Local energies for the spin-1 XXZ model on two triangles that share a side

The bonds ⟨ij⟩ are 1–2, 1–3, 2–3, 2–4, 3–4. H = Σ J [Δ SᵢᶻSⱼᶻ − SᵢˣSⱼˣ − SᵢʸSⱼʸ], in the sector whose total Sᶻ is N below its maximum. Enclose the lowest eigenvalue E₀ for
  (a) N = 4; J = 2; Δ = −1/2
  (b) N = 4; J = 2; Δ = 4
  (c) N = 4; J = 2; Δ = 1

Bounds are rounded outwards (lower ones down, upper ones up). Percentages come from the rounded numbers as printed.

(a) Label each site by its number m of steps down from Sᶻ = 1, and write each coefficient as ψ times the root of the product of the binomial coefficients C(2, m). No off-diagonal element is positive, so by Perron–Frobenius some ground state is nonnegative and has every symmetry. Up to the site permutations (1 4) and (2 3), and flipping all spins, the amplitudes (with their weights) are ψ₁ on 2200 (4), ψ₂ on 2110 (8), ψ₃ on 2101 (32), ψ₄ on 2002 (2), ψ₅ on 1201 (8), ψ₆ on 1111 (16). The weight w counts the configurations that share an amplitude, times that product. H is symmetric for the squared norm Σ wψ², and ⟨H⟩ = Σ wψ(Hψ)/Σ wψ². On the amplitudes, H acts as
  (Hψ)₁ = ψ₁ − 4ψ₂ − 8ψ₃
  (Hψ)₂ = −2ψ₁ − 8ψ₃
  (Hψ)₃ = −ψ₁ − 2ψ₂ − ψ₃ − ψ₄ − 2ψ₅ − 4ψ₆
  (Hψ)₄ = −16ψ₃ + 3ψ₄
  (Hψ)₅ = −8ψ₃ + ψ₅ − 4ψ₆
  (Hψ)₆ = −8ψ₃ − 2ψ₅
The row sums are −11, −10, −11, −13, −11, −10, so E₀ ≥ −13 (Gershgorin).

For any positive ψ, the lowest level is a weighted average of the entry-by-entry ratios Hψ/ψ, as the overlap of ψ with that nonnegative ground state shows. So the least ratio is a lower bound (Barta), while ⟨H⟩ is an upper bound. ψ = (5, 5, 5, 6, 5, 5) gives Hψ = (−55, −50, −56, −62, −55, −50), with ratios of about −11, −10, −11.2, −10.33, −11, −10. The least gives E₀ ≥ −56/5 = −11.2, and ⟨H⟩ = (−1100 − 2000 − 8960 − 744 − 2200 − 4000)/(100 + 200 + 800 + 72 + 200 + 400) = −4751/443 ≤ −10.7246.

ψ = (14, 13, 14, 17, 14, 13) gives Hψ = (−150, −140, −151, −173, −150, −140), with ratios of about −10.71, −10.77, −10.79, −10.18, −10.71, −10.77. The least gives E₀ ≥ −151/14 ≥ −10.7858, and ⟨H⟩ = (−8400 − 14560 − 67648 − 5882 − 16800 − 29120)/(784 + 1352 + 6272 + 578 + 1568 + 2704) ≤ −10.7414.

ψ = (72, 67, 72, 84, 72, 67) gives Hψ = (−772, −720, −774, −900, −772, −720), with ratios of about −10.72, −10.75, −10.75, −10.71, −10.72, −10.75. The least gives E₀ ≥ −43/4 = −10.75, and ⟨H⟩ = (−222336 − 385920 − 1783296 − 151200 − 444672 − 771840)/(20736 + 35912 + 165888 + 14112 + 41472 + 71824) ≤ −10.7424.

Hence −10.75 ≤ E₀ ≤ −10.7424, a gap of 0.071% of the trial energy's depth below the best unsymmetrized configuration (at 0). Numerically (uncertified) E₀ ≈ −10.74248, so the lower bound has 99% of the slack.

(b) Now
  (Hψ)₁ = −8ψ₁ − 4ψ₂ − 8ψ₃
  (Hψ)₂ = −2ψ₁ − 8ψ₃
  (Hψ)₃ = −ψ₁ − 2ψ₂ − 10ψ₃ − ψ₄ − 2ψ₅ − 4ψ₆
  (Hψ)₄ = −16ψ₃ − 24ψ₄
  (Hψ)₅ = −8ψ₃ − 8ψ₅ − 4ψ₆
  (Hψ)₆ = −8ψ₃ − 2ψ₅
The row sums are −20, −10, −20, −40, −20, −10, so E₀ ≥ −40.

ψ = (1, 1, 1, 6, 1, 1) gives Hψ = (−20, −10, −25, −160, −20, −10), with ratios of about −20, −10, −25, −26.67, −20, −10. The least gives E₀ ≥ −80/3 ≥ −26.6667, and ⟨H⟩ = (−80 − 80 − 800 − 1920 − 160 − 160)/(4 + 8 + 32 + 72 + 8 + 16) = −160/7 ≤ −22.8571.

ψ = (2, 1, 2, 19, 2, 1) gives Hψ = (−36, −20, −51, −488, −36, −20), with ratios of about −18, −20, −25.5, −25.68, −18, −20. The least gives E₀ ≥ −488/19 ≥ −25.6843, and ⟨H⟩ = (−288 − 160 − 3264 − 18544 − 576 − 320)/(16 + 8 + 128 + 722 + 32 + 16) ≤ −25.1106.

ψ = (5, 3, 8, 90, 5, 3) gives Hψ = (−116, −74, −203, −2288, −116, −74), with ratios of about −23.2, −24.67, −25.375, −25.42, −23.2, −24.67. The least gives E₀ ≥ −1144/45 ≥ −25.4223, and ⟨H⟩ = (−2320 − 1776 − 51968 − 411840 − 4640 − 3552)/(100 + 72 + 2048 + 16200 + 200 + 144) ≤ −25.3728.

Hence −25.4223 ≤ E₀ ≤ −25.3728, a gap of 3.6% of the trial energy's depth below the best unsymmetrized configuration (at −24). Numerically E₀ ≈ −25.3790, so the lower bound has 87% of the slack.

(c) Now
  (Hψ)₁ = −2ψ₁ − 4ψ₂ − 8ψ₃
  (Hψ)₂ = −2ψ₁ − 8ψ₃
  (Hψ)₃ = −ψ₁ − 2ψ₂ − 4ψ₃ − ψ₄ − 2ψ₅ − 4ψ₆
  (Hψ)₄ = −16ψ₃ − 6ψ₄
  (Hψ)₅ = −8ψ₃ − 2ψ₅ − 4ψ₆
  (Hψ)₆ = −8ψ₃ − 2ψ₅
The row sums are −14, −10, −14, −22, −14, −10, so E₀ ≥ −22.

ψ = (1, 1, 1, 2, 1, 1) gives Hψ = (−14, −10, −15, −28, −14, −10), with ratios −14, −10, −15, −14, −14, −10. The least gives E₀ ≥ −15, and ⟨H⟩ = (−56 − 80 − 480 − 112 − 112 − 160)/(4 + 8 + 32 + 8 + 8 + 16) = −250/19 ≤ −13.1578.

ψ = (8, 6, 8, 17, 8, 6) gives Hψ = (−104, −80, −109, −230, −104, −80), with ratios of about −13, −13.33, −13.625, −13.53, −13, −13.33. The least gives E₀ ≥ −109/8 = −13.625, and ⟨H⟩ = (−3328 − 3840 − 27904 − 7820 − 6656 − 7680)/(256 + 288 + 2048 + 578 + 512 + 576) ≤ −13.4401.

ψ = (22, 17, 23, 50, 22, 17) gives Hψ = (−296, −228, −310, −668, −296, −228), with ratios of about −13.45, −13.41, −13.48, −13.36, −13.45, −13.41. The least gives E₀ ≥ −310/23 ≥ −13.4783, and ⟨H⟩ = (−26048 − 31008 − 228160 − 66800 − 52096 − 62016)/(1936 + 2312 + 16928 + 5000 + 3872 + 4624) ≤ −13.4439.

Hence −13.4783 ≤ E₀ ≤ −13.4439, a gap of 0.46% of the trial energy's depth below the best unsymmetrized configuration (at −6). Numerically E₀ ≈ −13.4441, so the lower bound has over 99% of the slack.